Do 5fσ and 5gπ cross in LiH³⁺?

An electron in ℝ³ has H = −½Δ − 3/r_A − 1/r_B in atomic units, with A and B fixed R apart. In ξ = (r_A+r_B)/R and η = (r_B−r_A)/R, the level 5fσ has axial angular momentum m = 0, one node in ξ and 3 nodes in η, and 5gπ has m = 1, no node in ξ and 3 nodes in η (the names are those of the united atom). Are their energies E(R) ever equal?

Bounds are rounded outwards (lower ones down, upper ones up). The column "apart by at least" and the percentage come from the printed bounds.

5fσ starts from charge 4's 5f as −8/25 − 0.002438R². 2sσ, 3pσ, 4dσ and 5fσ never cross, so at large R they end at −9/8 (n = 2 on A), −1/2 (n = 3 on A), −9/32 (n = 4 on A) and −9/50 (n = 5 on A), 5fσ with parabolic numbers n₁ = 1, n₂ = 3. There it is about −9/50 − 1/R − 5/R².
5gπ starts from charge 4's 5g as −8/25 − 0.0009420R². 2pπ, 3dπ, 4fπ and 5gπ never cross, so at large R they end at −9/8 (n = 2 on A), −1/2 (n = 3 on A), −9/32 (n = 4 on A) and −9/50 (n = 5 on A), 5gπ with parabolic numbers n₁ = 0, n₂ = 3. There it is about −9/50 − 1/R − 15/(2R²).
These series put 5fσ lower at small R and 5gπ lower at large R.

With E = −2p²/R², 2r_Ar_B(H−E) is the sum of X = −∂(ξ²−1)∂ + m²/(ξ²−1) + p²(ξ²−1) − 4Rξ on ξ > 1 and Y = −∂(1−η²)∂ + m²/(1−η²) + p²(1−η²) − 2Rη on |η| < 1. 5fσ pairs X's second eigenvalue α with Y's fourth β, and 5gπ the lowest with the fourth. As α + β grows with p and vanishes at the level, a level is above a trial energy exactly when its α + β > 0 there. On Laguerre and Legendre series, X and Y are diagonal plus a sum of squares. Dropping the squares beyond a cut gives exact floors under α and β, and zeroing the coefficients beyond it gives ceilings.
At R = 8 and p = 3.45, 5fσ has α ≤ −20.8 and β ≤ 20.3, so α + β ≤ −0.5; 5gπ has α ≥ −27.2 and β ≥ 27.6, so α + β ≥ 0.4. So 5fσ < −2(3.45/8)² < 5gπ.
At R = 12 and p = 5, 5fσ has α ≥ −28.1 and β ≥ 29.5, so α + β ≥ 1.4; 5gπ has α ≤ −36.8 and β ≤ 36.5, so α + β ≤ −0.3. So 5gπ < −2(5/12)² < 5fσ.
Hence they cross between 8 and 12. At 12, cuts at N Laguerre and L Legendre terms give:
N | L | 5gπ | 5fσ | apart by at least | time
3 | 5 | [−0.465, −0.316] | [−0.526, −0.307] | overlap | 6 ms
3 | 7 | [−0.370, −0.347] | [−0.338, −0.328] | 0.009 | 6 ms
3 | 9 | [−0.3540, −0.3520] | [−0.3353, −0.3307] | 0.0167 | 6 ms
4 | 11 | [−0.3523, −0.3522] | [−0.3317, −0.3316] | 0.0205 | 7 ms

Bisecting [8, 12], with cuts that enclose each level to 1/30 of their difference before rounding:
R | 5fσ | 5gπ | lower | N, L (each the larger of the two levels')
10 | [−0.3579, −0.3577] | [−0.3631, −0.3628] | 5gπ | 4, 10
9 | [−0.3700, −0.3699] | [−0.3650, −0.3648] | 5fσ | 4, 10
9.5 | [−0.36399, −0.36398] | [−0.36424, −0.36423] | 5gπ | 5, 11
9.2 | [−0.3677, −0.3675] | [−0.3648, −0.3647] | 5fσ | 4, 10
9.4 | [−0.36522, −0.36519] | [−0.36443, −0.36442] | 5fσ | 4, 11
9.45 | [−0.36461, −0.36459] | [−0.36434, −0.36433] | 5fσ | 5, 11
9.48 | [−0.364231, −0.364230] | [−0.364277, −0.364276] | 5gπ | 5, 12
A crossing lies in [9.45, 9.48], a range of 0.32%. The product RE falls as R grows, by the virial theorem, so the energy there is between 9.48×(−0.36424)/9.45 ≥ −0.3654 and 9.45×(−0.36459)/9.48 ≤ −0.3634, using long cuts for 5fσ's floor at 9.48 and its ceiling at 9.45.

There, uncertified, 5fσ has kinetic energy 0.249, ⟨ξ⟩ = 1.46 and ⟨η⟩ = −0.52 in its eigenfunctions of X and Y, and 5gπ has 0.346, 1.39 and −0.22, so the slopes differ by 0.097/9.45 ≈ 0.010.

Since RE falls, on a stretch [x, y] the difference 5fσ − 5gπ is at least (y × 5fσ's floor at y − x × 5gπ's ceiling at x)/y:
on [22.8, 25], (22.8×0.258 − 25×0.233)/25 ≥ 0.00229;
on [20.3, 22.8], (20.3×0.276 − 22.8×0.243)/22.8 ≥ 0.00273;
on [17.5, 20.3], (17.5×0.3 − 20.3×0.256)/20.3 ≥ 0.00262;
on [14.9, 17.5], (14.9×0.326 − 17.5×0.275)/17.5 ≥ 0.00256;
on [13, 14.9], (13×0.344 − 14.9×0.298)/14.9 ≥ 0.00213;
on [12, 13], (12×0.352 − 13×0.32)/13 ≥ 0.00492.
That excludes a crossing from 12 to 25.